OHe⁹⁺ at a bond length of 1.5, 5dπ state: a lower bound for an excited state, by cutting at its nodes

An electron moves around two fixed nuclei on the z axis: A, of charge 8, at z = −0.75, and B, of charge 2, at z = 0.75. Its distances are a from A and b from B. In atomic units, without the constant Coulomb energy between A and B,
  H = −∇²/2 + V, with V = −8/a − 2/b.
Use the prolate spheroidal coordinates λ = 2(a + b)/3 and μ = 2(a − b)/3, and let p = λ² − μ², so that λ ≥ 1, −1 ≤ μ ≤ 1 and V = 8μ/p − 40λ/(3p). The eigenfunctions with angular momentum 1 about the axis can be taken to be (x + iy) times a function of λ times a function of μ. E is the energy of the one with two nodes in λ and one node in μ, named here by its united-atom limit. Numerically, E ≈ −1.89900 (computed). The task is to prove E ≥ −1.904 without a basis set.

With the factor x + iy taken out, 1.125p(H + 1.904) acts as the sum of
  L = −(λ² − 1)∂²/∂λ² − 4λ∂/∂λ + 2.142λ² − 15λ and
  M = −(1 − μ²)∂²/∂μ² + 4μ∂/∂μ + 9μ − 2.142μ².
Let F be L's eigenvalue with two nodes, and G be M's with one node. If −1.904 is replaced by a higher energy, F + G falls, because p > 0, and it vanishes at E. So the claim is that F + G ≥ 0. Numerically F ≈ −3.3276 and G ≈ 3.3854, so the two lower bounds can afford to lose 0.0578 between them.

To bound an eigenvalue with n nodes, cut the range at any n points. Vanishing there is n conditions, so by the min–max principle the eigenvalue is at least the lowest of the pieces' own lowest eigenvalues, for functions that vanish at the cuts. Nothing is lost if the cuts are at the true nodes. By Barta's inequality, a piece's lowest eigenvalue is at least the infimum of w = Lφ/φ, or Mφ/φ, for any smooth φ that is positive inside it. Take φ to be exp(−S) times a factor that vanishes at the cuts, with separate coefficients in S on each piece. Each round works on one variable, and first tries moving its cuts, if any are free to move. If there are none, or that wins back too little of the loss, it adds a term instead. The terms to try are drawn at random from a short list, with some constants sized from the computed mean of λ on its outermost piece. They are judged by the total over the pieces, since moving the cuts can share out a gain. Optimized values are only computed. The losses come from the printed numbers, as does the final percentage, which is rounded up.

A hydrogen-like 5d orbital with this energy has its radial nodes at r ≈ 1.12 and 2.47. At that distance from the axis in the midplane, λ = √(1 + 16r²/9), so first cut at λ = 1.8 and 3.4.
On 1 ≤ λ ≤ 1.8, with φ = (1.8 − λ) exp(−αλ),
  w = −α²(λ² − 1) + (4α − 15)λ + 2.142λ² − 2α(λ² − 1)/(1.8 − λ) + 4λ/(1.8 − λ).
The best choice is α ≈ 1.31, for which inf w ≈ −3.5.
On 1.8 ≤ λ ≤ 3.4, with φ = (3.4 − λ)(λ − 1.8) exp(−αλ),
  w = −α²(λ² − 1) + (4α − 15)λ + 2.142λ² − (2 + 20.8λ − 10λ²)/((3.4 − λ)(λ − 1.8)) + 2α(5.2 − 2λ)(λ² − 1)/((3.4 − λ)(λ − 1.8)).
The best choice is α ≈ 1.16, for which inf w ≈ −2.2.
On λ ≥ 3.4, with φ = (λ − 3.4) exp(−αλ),
  w = −α²(λ² − 1) + (4α − 15)λ + 2.142λ² + 2α(λ² − 1)/(λ − 3.4) − 4λ/(λ − 3.4).
The best choice is α ≈ 1.000, for which inf w ≈ −8.0.

First cut μ at the node of the united atom's spherical harmonic, μ = 0.
On −1 ≤ μ ≤ 0, with φ = −μ exp(−αμ),
  w = 2α(1 − μ²)/μ + 4 − α²(1 − μ²) + (9 − 4α)μ − 2.142μ².
The best choice is α ≈ 0.000, for which inf w ≈ −7.1.
On 0 ≤ μ ≤ 1, with φ = μ exp(−αμ),
  w = 2α(1 − μ²)/μ + 4 − α²(1 − μ²) + (9 − 4α)μ − 2.142μ².
The best choice is α ≈ 0.524, for which inf w ≈ 8.3.

Round 1. The bounds lose 4.7 on F and 10 on G, so work on G. The lowest piece is −1 ≤ μ ≤ 0. A piece's level rises as it shrinks, so adjust the cut numerically, towards equal bounds. Rounded, the new cut is at μ = −0.5332, and inf w on the pieces is 3.3722 and 3.3737.

Round 2. The bounds lose 4.7 on F and 0.013 on G, so work on F. The lowest piece is λ ≥ 3.4. A piece's level rises as it shrinks, so adjust the cuts numerically, towards equal bounds. Rounded, the new cuts are at λ = 1.88 and 3.7, and inf w on the pieces is −4.60, −4.61 and −4.66.

Round 3. The bounds lose 1.3 on F and 0.013 on G, so work on F. An attempt to move the cuts gains little. The piece whose bound is furthest below its own computed level is λ ≥ 3.7, where the best S is about 0.98λ, for which w is 87.3, −0.3, −4.3, 19.7 and 142.1 at λ = 3.8, 4.5, 5.7, 9 and 15.3. Try another term in S:
  term | inf w on each piece
  ln(5 + λ) | −4.17, −4.10, −3.36
  ln(1 + λ) | −4.20, −4.02, −2.54
  1/(1 + λ) | −4.23, −3.96, −1.32
Keep 1/(1 + λ), which has the highest total, so that S = αλ + β/(1 + λ).

Round 4. The bounds lose 0.90 on F and 0.013 on G, so work on F. The lowest piece is 1 ≤ λ ≤ 1.88. A piece's level rises as it shrinks, so adjust the cuts numerically, towards equal bounds. Rounded, the new cuts are at λ = 1.8172 and 3.5439, and inf w on the pieces is −3.400, −3.399 and −3.399.

Round 5. The bounds lose 0.072 on F and 0.013 on G, so work on F. An attempt to move the cuts gains little. The piece whose bound is furthest below its own computed level is λ ≥ 3.5439, where the best S is about 1.34374λ + 14.12/(1 + λ), for which w is 1.142, −3.320, −3.351, −3.067 and 9.771 at λ = 3.7, 4.3, 5.6, 8.8 and 15.2. Try another term in S:
  term | inf w on each piece
  ln(1 + λ) | −3.343, −3.332, −3.376
  ln(5 + λ) | −3.341, −3.335, −3.379
  1/λ | −3.349, −3.338, −3.362
Keep 1/λ, which has the highest total, so that S = αλ + β/(1 + λ) + γ/λ.

The bounds are now about −3.3617 and 3.3722, whose sum is safely positive. So it is enough to prove F ≥ −3.367 and G ≥ 3.367. On each piece, try subsets of the terms, and keep the fewest that leave room for rounding. Round their coefficients one at a time, optimizing the rest again. With these rounded coefficients, each piece's inequality is one for a polynomial on an interval, and is proved by Bernstein subdivision:
  1 ≤ λ ≤ 1.8172: φ = (1.8172 − λ) exp(−S) with S = 2.17λ + 6.4/(1 + λ) − 0.6/λ gives w ≥ −3.367
  1.8172 ≤ λ ≤ 3.5439: φ = (3.5439 − λ)(λ − 1.8172) exp(−S) with S = 1.34λ + 4.1/(1 + λ) − 0.6/λ gives w ≥ −3.367
  λ ≥ 3.5439: φ = (λ − 3.5439) exp(−S) with S = 1.3173λ + 7.5/(1 + λ) + 4/λ gives w ≥ −3.367
  −1 ≤ μ ≤ −0.5332: φ = (−0.5332 − μ) exp(−S) with S = 1.488μ gives w ≥ 3.367
  −0.5332 ≤ μ ≤ 1: φ = (0.5332 + μ) exp(−S) with S = 1.5μ gives w ≥ 3.367
Hence F + G ≥ 0, and E ≥ −1.904, which is within 0.27% of the computed E.